Lower bounds from spin-reflection positivity for a C₁₁H₁₁ radical with one square in the Pariser–Parr–Pople model

The molecule is C₁₁H₁₁, with the SMILES [CH2]C(=CC=C)C1=CC(C=C)=C1. Its 11 carbons, numbered in that order, have one π orbital each, and the 11 bonds are 1–2–3–4–5, 6–7–8–9–10, 2–6, 6–11 and 8–11. The Hamiltonian is H = −t Σ hᵢⱼ + U Σ nᵢ↑nᵢ↓ + Σ Vᵢⱼ(nᵢ − 1)(nⱼ − 1), where hᵢⱼ = Σσ (c†ᵢσ cⱼσ + h.c.) hops along a bond. Here t = 2.4 eV and U = 11.26 eV. The geometry is idealized as flat, with bonds of 1.4 Å, regular rings, radial bonds from the rings and 120° angles in the chains; 6–2–3–4, 1–2–6–11, 2–3–4–5 and 11–8–9–10 are trans. The last sum has each pair of atoms once. At r Å apart, Vᵢⱼ is Ohno's form U/√(1 + (Ur/14.4)²) rounded to 0.01 eV, which at the shortest distances gives 7.59 eV at 1.40 Å, 6.11 eV at 1.98 Å and 5.25 eV at 2.425 Å.

E(M) is the lowest energy of this finite lattice model with 11 π electrons and Sᶻ = M, that is, with total spin at least M. We certify these energies and the spin gap.

Bounds are rounded outwards (lower ones down, upper ones up), unless marked ≈. Differences and percentages come from the printed numbers.

Atoms 1, 3, 5, 6, 8 and 10 form one sublattice, against five in the other, and we start from half the difference, M = 1/2. Exchange particles and holes for the down spins, with a sign on one sublattice. A state becomes a 462×462 matrix W, indexed by the occupations a of six up electrons and b of six down holes. H acts as L(W) = TW + WT + D∘W, where T is the spinless hopping, ∘ multiplies entries, and D(a, b) = ½Σᵢⱼ Vᵢⱼ(aᵢ − bᵢ)(aⱼ − bⱼ) with Vᵢᵢ = 11.26 eV. Moving one electron from atom 1 to 2 costs D = 11.26 − 7.59 = 3.67 eV. The matrix V has no eigenvalue below 1.71 eV, so the cross term −a·Vb is minus a Gram matrix.

Replacing a Hermitian W by |W| can't raise that term and changes no other, so some lowest state has W₀ ⪰ 0 (Lieb). If W ≻ 0 and L(W) ⪰ eW, then E(1/2) tr(W₀W) = tr(W₀L(W)) ≥ e tr(W₀W). This matrix form of Barta's bound needs only 462×462 factorizations for 213,444 amplitudes. The Hückel levels are ±5.620, ±4.245, ±3.008, ±2.168 and 0 (three times) eV. W = 1 has L(W) = 2T, so the lowest six give e ≈ 2×(−15.041) = −30.082 eV. The best determinant found gives −20.50780 eV and a converged Lanczos vector −21.60720 eV. Errors below are measured from the latter, as shares of the correlation energy between the two, 1.09940 eV.

The matrix exp(−βT) is a projected spin-density-wave state, and multiplying its entries by exp(−gD), a Jastrow factor, keeps it positive (β and g are in 1/eV). With tr W² = 1 and δ = 10⁻⁷ added to the diagonal, the largest e and the Rayleigh quotient bracket E(1/2) (a dash is below −100):

β | g = 0 | g = 0.02 | g = 0.05 | g = 0.07 | g = 0.1
0.3 | [−33, −20.0] | [−24.1, −19.7] | [−23.2, −19.2] | [−23.5, −18.7] | [−24.0, −17.9]
0.5 | [–, −20.68] | [−68, −20.96] | [−25.3, −21.07] | [−22.51, −20.97] | [−23.0, −20.5]
0.7 | [–, −20.3] | [–, −20.86] | [−38, −21.29] | [−25.0, −21.38] | [−23.2, −21.25]
1.5 | [–, −19.5] | [–, −20.2] | [−63, −20.99] | [−45, −21.26] | [−35, −21.39]
3 | [–, −19.4] | [–, −20.1] | [−75, −20.90] | [−60, −21.19] | [−49, −21.36]
10 | [–, −19.4] | [–, −20.1] | [–, −20.89] | [–, −21.19] | [–, −21.35]

The best lower bound here, at β = 0.5 and g = 0.07, errs by 82%, and the best upper bound, at β = 1.5 and g = 0.1, by 20%. The latter state's own lower bound is worse than that of W = 1. Lanczos vectors grown from W = 1 needn't be positive, so δ is tuned for their lower bounds.

steps | least eigenvalue of W | δ | E(1/2) ≥ | error | E(1/2) ≤ | error
4 | −0.03 | 0.1 | −25.28 | 334% | −18.314 | 300%
8 | −0.009 | 0.03 | −23.13 | 139% | −21.358 | 23%
12 | −0.003 | 0.1 | −24.43 | 257% | −21.557 | 4.6%
16 | −7×10⁻⁴ | 0.01 | −23.36 | 159% | −21.574 | 3.0%
24 | −4×10⁻⁴ | 0.01 | −22.95 | 122% | −21.6025 | 0.43%
32 | −2×10⁻⁴ | 0.001 | −22.08 | 43% | −21.6055 | 0.15%
48 | −2×10⁻⁵ | 3×10⁻⁴ | −21.77 | 15% | −21.60719 | 0.00091%

After 134 Lanczos steps, W's eigenvalues begin 0.741, 0.501, 0.236, 0.147 and 0.137, and two of the 462 are below 10⁻⁷. With δ = 10⁻⁹ it proves −21.60721 ≤ E(1/2) ≤ −21.60720 eV, in 4.3 s. Other sectors go the same way.

M | size of W | free electrons | E(M) ≥ | E(M) ≤ | E(M) − E(M − 1)
1/2 | 462 | −30.082 | −21.6073 | −21.6072 | –
3/2 | 330 | −30.082 | −21.3404 | −21.3403 | [0.2668, 0.2670]
5/2 | 165 | −25.746 | −18.0510 | −18.0509 | [3.2893, 3.2895]
7/2 | 55 | −19.730 | −13.8200 | −13.8198 | [4.2309, 4.2312]
9/2 | 11 | −11.240 | −7.8694 | −7.8693 | [5.9504, 5.9507]
11/2 | 1 | 0.000 | 0.0000 | 0.0000 | [7.8693, 7.8694]

So the ground state is a doublet, and the lowest state of higher spin is 0.2668 to 0.2670 eV above it, against 0.000 eV for free electrons.